A one-dimensional mixture of one Bose gas and one Fermi gas with contact repulsion

Spinless particles fill an infinite line, with ħ = 1, total density 1 and pair potentials λc δ(x − x′). We bound the ground-state energy per particle, E, at λ = 0.05, 0.2, 0.5 and 2.

Species | Density | Mass | c with A | c with B
A (boson) | 0.5 | 1 | 4 | 2
B (fermion) | 0.5 | 2 | 2 | –

Bounds on E and e(γ) are rounded outwards (lower ones down, upper ones up). Gaps come from the printed numbers.

A Lieb–Liniger gas of density n, inverse mass μ and coupling g has the energy density μn³e(γ)/2, with γ = g/(μn). Here e rises from γ at weak coupling to π²/3, and is enclosed from its integral equation, at the unrounded γ. The lowest state of any symmetry is bosonic, so this is a lower bound for any set of species that share μ and g. Split H into such pieces, where the μ's of those that hold a species add to at most its 1/mass, and the g's of those that hold a pair to at most its λc. The pieces' energies add to a lower bound. Like fermions never meet, so their coupling counts as ∞.

λ | Piece | n | μ | g | γ | e(γ) ≥ | Energy
0.05 | AB | 1 | 0.043 | 0.1 | 2.33 | 1.1580 | 0.02490
0.05 | A | 0.5 | 0.957 | 0.1 | 0.209 | 0.17125 | 0.01024
0.05 | B | 0.5 | 0.457 | ∞ | ∞ | 3.2898 | 0.09396
So E ≥ 0.1291.
0.2 | AB | 1 | 0.17 | 0.4 | 2.35 | 1.166 | 0.0991
0.2 | A | 0.5 | 0.83 | 0.4 | 0.964 | 0.6213 | 0.0322
0.2 | B | 0.5 | 0.33 | ∞ | ∞ | 3.289 | 0.0678
So E ≥ 0.199.
0.5 | AB | 1 | 0.38 | 1 | 2.63 | 1.250 | 0.2375
0.5 | A | 0.5 | 0.62 | 1 | 3.23 | 1.409 | 0.0546
0.5 | B | 0.5 | 0.12 | ∞ | ∞ | 3.289 | 0.0247
So E ≥ 0.316.
2 | AB | 1 | 0.5 | 4 | 8.00 | 2.146 | 0.5365
2 | A | 0.5 | 0.5 | 4 | 16.0 | 2.608 | 0.0815
So E ≥ 0.618.

From above, a group of species shares one Lieb–Liniger wavefunction, with μ averaged over its particles and g over its pairs. Groups that overlap are independent, and add the mean field λc n n′ for each two of their species. Separate domains divide the line; n is then the density inside one, and its energy is weighted by its share.

λ | Group | Domain (share) | n | μ | g | γ | e(γ) ≤ | Energy
0.05 | A | 1 (1) | 0.5 | 1 | 0.2 | 0.400 | 0.3030 | 0.01894
0.05 | B | 1 (1) | 0.5 | 0.5 | ∞ | ∞ | 3.290 | 0.10281
Mean field adds 0.02500, so E ≤ 0.1468.
0.2 | A | 1 (1) | 0.5 | 1 | 0.8 | 1.60 | 0.9024 | 0.0564
0.2 | B | 1 (1) | 0.5 | 0.5 | ∞ | ∞ | 3.290 | 0.1028
Mean field adds 0.1000, so E ≤ 0.260.
0.5 | A | 1 (1) | 0.5 | 1 | 2 | 4.00 | 1.585 | 0.0991
0.5 | B | 1 (1) | 0.5 | 0.5 | ∞ | ∞ | 3.290 | 0.1028
Mean field adds 0.2500, so E ≤ 0.452.
2 | A | 1 (0.51) | 50/51 | 1 | 8 | 8.16 | 2.162 | 0.5195
2 | B | 2 (0.49) | 50/49 | 0.5 | ∞ | ∞ | 3.290 | 0.4282
So E ≤ 0.948.

Method | λ = 0.05 | λ = 0.2 | λ = 0.5 | λ = 2
E ≥, pieces of one species (0.02 s per λ) | 0.1217 | 0.159 | 0.201 | 0.265
E ≥, pieces of up to two species (0.03 s) | 0.1291 | 0.199 | 0.316 | 0.618
E ≤, all independent | 0.1468 | 0.260 | 0.452 | 1.266
E ≤, one group | 1.2338 | 1.234 | 1.234 | 1.234
E ≤, all apart | 0.2688 | 0.449 | 0.637 | 0.948
E ≤, best grouping | 0.1468 | 0.260 | 0.452 | 0.948
best gap/upper bound | 12% | 23% | 30% | 35%